Extinction rate of a population with double branching, gap filling and triplet annihilation

Each site of an infinite chain is empty (0) or holds a particle (1). Strings of adjacent sites change as follows:
1 → 0 at rate 1
010 → 111 at rate 0.5
101 → 111 at rate 0.75
111 → 000 at rate 0.75
Bound the gap α above the empty state: the supremum of the rates at which the mean particle number decays exponentially from every finite start.

Bounds are rounded outwards (lower ones down, upper ones up). The percentage width comes from the printed bounds.

Let [w] count the occurrences of a pattern w, with * for any site, and let a prime denote the expected rate of change. Empty sites can be eliminated, as in [10] = [1] − [11]. Then
[1]′ = −2[11] + 0.75[1*1] − 2[111]
[11]′ = [1] − 4[11] + 2.5[1*1] − 3[111] − 0.5[1*11] − 0.5[11*1] − 0.5[1111]

Lower bounds. These equations need not close. It is enough to find a combination F, at least a multiple of the particle number, with F′ ≤ −γF in every finite configuration; then α ≥ γ.
- F = [1] has F′ = −2[11] + 0.75[1*1] − 2[111]. On the configurations 1, 11, 101, 111, 1001, 1011, 1101, 1111, −F′/F is 0, 1.00, −0.38, 1.75, 0, 0.42, 0.42, 2.13. In general −F′ + 0.75F = 2.75[11] + 0.75[001] + 1.25[111] ≥ 0, which does not show decay.
- F = 12[1] − 7[11] = 5[1] + 7[01] has F′ = −7[1] + 4[11] − 8.5[1*1] − 3[111] + 3.5[1*11] + 3.5[11*1] + 3.5[1111]. On the configurations 1, 11, 101, 111, 1001, 1011, 1101, 1111, −F′/F is 0.58, 0.59, 0.94, 1.11, 0.58, 0.76, 0.76, 1.06. In general −F′ − 0.58F = 0.04[1] + 0.06[11] + 1.5[101] + [111] + 3.5[0101] + 10.5[0111] + 3.5[1010] ≥ 0, so α ≥ 0.58.

Upper bounds. Ending the process once its particles span more than 3 sites only speeds the decay. The shapes 1, 11, 101, 111 then have the generator G = [[−1.5,0,0,0.5], [2,−2,0,0], [2,0,−3.75,0.75], [0,2,1,−3.75]]. The vector f = (27, 44, 28, 39) has −Gf = (21, 34, 21.75, 30.25) ≤ 0.778f, so α ≤ 0.778. Widths 2, 4, 6, 9, 12 with f optimized give 1.50, 0.7234, 0.71437, 0.713695, 0.713685 (the last in 4 s).

An F with F′ ≥ −γF likewise gives α ≤ γ. Linear programs over the patterns up to each length, verified in integers, give:
length | α ≥ | α ≤ | seconds
1 | fails (≈ −0.75) | 3.25 | 0.2
2 | 0.585 | 1.21 | 0.2
3 | 0.593 | 0.950 | 0.2
4 | 0.700 | 0.798 | 0.2
5 | 0.7123 | 0.733 | 0.4
6 | 0.71356 | 0.7183 | 0.7
8 | 0.713670 | 0.71393 | 18

So 0.713670 ≤ α ≤ 0.713685, a width of 0.0021% of the upper bound. Of the lengths tried, 2 is the first to prove exponential extinction.